Weighted cluster bounds for the Kondo–Heisenberg model on the simple cubic lattice at n = 5/6

Spin-½ electrons move on an infinite three-dimensional lattice. Each site i also has a localized spin ½, labelled i′. The bond vectors, in the lattice basis, are (1,0,0), (0,1,0), (0,0,1). Each site has six bonds.

  H = Σ_bonds [−t T_ij + J′ S_i′·S_j′] + Σ_sites J_K S_i·S_i′,

with T_ij = Σ_σ (c†_iσ c_jσ + h.c.), n_i = n_i↑ + n_i↓ and S_i the spin at i. Here t = 1, J′ = 1 and J_K = −8. There are n = 5/6 electrons per site, and e is the ground-state energy per site. How well do clusters of 2 to 6 sites bound e from below?

Bounds are rounded outwards (lower ones down, upper ones up), and levels are rounded down unless marked “about”. Unless stated otherwise, gaps and percentages come from the printed numbers.

Single bonds. Sharing each site's terms equally among its bonds writes H as a sum of two-site operators h.
  3 per cell: h = −T_12 + S_1′·S_2′ − (4/3)(S_1·S_1′ + S_2·S_2′). With N = 0 to 4 electrons the lowest levels are −0.75, 1/12 − (1/6)√133 ≥ −1.8388, −2.9041, 1/12 − (1/6)√133 ≥ −1.8388 and −0.75.
A bond holds N = 5/3 on average, and the cheapest mixture has N = 1 and 2, with weights 1/3 and 2/3, so e ≥ 3 × [1/3 × (−1.8388) + 2/3 × (−2.9041)] = −7.6470.

Upper bounds come from trial states. Uncorrelated sites, filled at random so as to minimize just the on-site terms, have energy −5/3. A Fermi sea among frozen local spins (hardly any net spin) gives e ≤ −3.4060. Separate rods holding 1/2 of the bonds, in matrix-product states of bond dimension 50, give e ≤ −2.8174. A gap is the distance from a lower bound to −3.4060, relative to the energy −5/3 + 3.4060 ≈ 1.7393 gained over the uncorrelated sites.

Anderson's clusters. Averaging a ground state over the lattice's symmetries keeps its energy and gives equivalent terms equal means. So if a cluster operator h has the same total coefficient, for each type of term, as one cell of H − μ Σ n_i, then e − (5/6)μ = ⟨h⟩, which is at least the lowest level λ of h over all sectors of particle number and Sᶻ. Each bound has its own best μ, and a cluster's means refer to a mixture of the lowest states of h with the right density. The table gives the lower bound on e when each total is shared equally, and when the shares are optimized. Sites are named by position, so 100 is the site at (1,0,0).
row | sites | shape | bonds | largest sector | equal weights | optimized | gap | seconds
(a) | 000 001 010 | path | 2 | 56 | −6.3297 | −6.2288 | 162% | <0.1
(b) | 000 001 010 011 | 4-ring | 4 | 346 | −5.2645 | −5.2645 | 107% | 0.1
(c) | 000 001 010 100 | star | 3 | 346 | −5.5331 | −5.3192 | 110% | 0.3
(d) | 000 001 010 011 100 | 4-ring, one dangling site | 5 | 2252 | −5.2501 | −5.0163 | 93% | 2
(e) | 001 010 011 012 021 | star | 4 | 2252 | −5.0981 | −4.7941 | 80% | 2
(f) | 000 001 010 011 100 101 | two 4-rings | 7 | 15184 | −5.0252 | −4.8610 | 84% | 51
(g) | 001 010 011 012 021 111 | star | 5 | 15184 | −4.8138 | −4.4513 | 60% | 51
Optimized, (e) with 5 sites beats every equal-weight row. At equal size, optimized (e) beats (d) and (g) beats (f) despite having fewer bonds.

Number the sites as listed, from 1. Row (a) has bonds 12 13. Its optimized weights, at μ = −1.52, round to
  h = −3(T_12 + T_13)/2 − 5.67 S_1·S_1′ − 2.33(S_2·S_2′ + S_3·S_3′)/2 + 3(S_1′·S_2′ + S_1′·S_3′)/2 + 1.11 n_1 + 0.41(n_2 + n_3)/2.
With 0, 1, 2, … electrons the lowest levels are about −1.50, −3.48, −4.962, −4.962, −4.54, −2.12, 1.54. The proved minimum gives e ≥ −4.9625 − 1.52 × 5/6 ≥ −6.2292. A separate certificate, not shown, has less rounded coefficients, and its own minimum over all particle numbers gives −6.2288.

Row (c) has bonds 12 13 14. Its optimized weights, at μ = −1, round to
  h = −3(T_12 + T_13 + T_14)/3 − 7.61 S_1·S_1′ − 0.39(S_2·S_2′ + S_3·S_3′ + S_4·S_4′)/3 + 3(S_1′·S_2′ + S_1′·S_3′ + S_1′·S_4′)/3 + 0.92 n_1 + 0.08(n_2 + n_3 + n_4)/3.
The levels are about −1.25, −3.51, −4.485, −4.486, −4.486, −4.43, −4.38, −2.89, 0.75. The proved minimum gives e ≥ −4.4861 − 1 × 5/6 ≥ −5.3195. A separate certificate with less rounded coefficients gives −5.3192.

Row (d) has bonds 12 13 15 24 34. Its optimized weights, at μ = −1.73, round to
  h = −1.55(T_12 + T_13)/2 − 0.39 T_15 − 1.06(T_24 + T_34)/2 − 3.29 S_1·S_1′ − 3.14(S_2·S_2′ + S_3·S_3′)/2 − 0.85 S_4·S_4′ − 0.72 S_5·S_5′ + 1.84(S_1′·S_2′ + S_1′·S_3′)/2 + 0.86 S_1′·S_5′ + 0.3(S_2′·S_4′ + S_3′·S_4′)/2 + 0.61 n_1 + 0.58(n_2 + n_3)/2 + 0.32 n_4 + 0.22 n_5.
The levels are about −1.26, −2.44, −3.52, −3.576, −3.577, −3.575, −3.07, −2.49, −1.72, 0.06, 2.20. The proved minimum gives e ≥ −3.5767 − 1.73 × 5/6 ≥ −5.0184. A separate certificate with less rounded coefficients gives −5.0163.

Row (e) has bonds 13 23 34 35. In its certificate, at μ = −0.87, h is the sum over rows of the coefficient times the average of the operators.
operators | equal share | mean at equal shares (uncertified) | optimized coefficient, rounded
S_i·S_i′, total −8:
  S_1·S_1′, S_2·S_2′, S_4·S_4′, S_5·S_5′ | 4/5 | 0.16 | 0
  S_3·S_3′ | 1/5 | 0.08 | −8
n_i, total 0.87:
  n_1, n_2, n_4, n_5 | 4/5 | 0.80 | 0
  n_3 | 1/5 | 0.98 | 0.87
The terms that leave no choice add −3(T_13 + T_23 + T_34 + T_35)/4 + 3(S_1′·S_3′ + S_2′·S_3′ + S_3′·S_4′ + S_3′·S_5′)/4.
The levels are about −1.13, −3.29, −4.069, −4.069, −4.069, −4.069, −4.069, −4.069, −4.069, −2.90, 0.61. The proved minimum gives e ≥ −4.0691 − 0.87 × 5/6 = −4.7941. Equal weights let ⟨n_3⟩ exceed ⟨n_1⟩ by 0.18, and the optimum brings both to about 0.83.

Reweighting (e) gains 0.3040, or 18% of its gap at equal weights. By the unrounded bounds of separate runs, reweighting only S_i·S_i′ gives 76% of that gain and only n_i gives 12%.

The gap 1.3881 of (e) splits among the terms of H by the difference of their uncertified means:
term | coefficient per site | mean in the bound | in the best trial state | part of the gap
T_ij | −3 | 0.87905 | 0.50694 | 1.1163
S_i·S_i′ | −8 | 0.13897 | 0.14191 | −0.0235
S_i′·S_j′ | 3 | −0.34840 | −0.25000 | 0.2952
These approximate parts add up to 1.3880.

Result: −4.4513 ≤ e ≤ −3.4060, a gap of 60%. The lower bound comes from row (g), by a separate certificate that is not shown.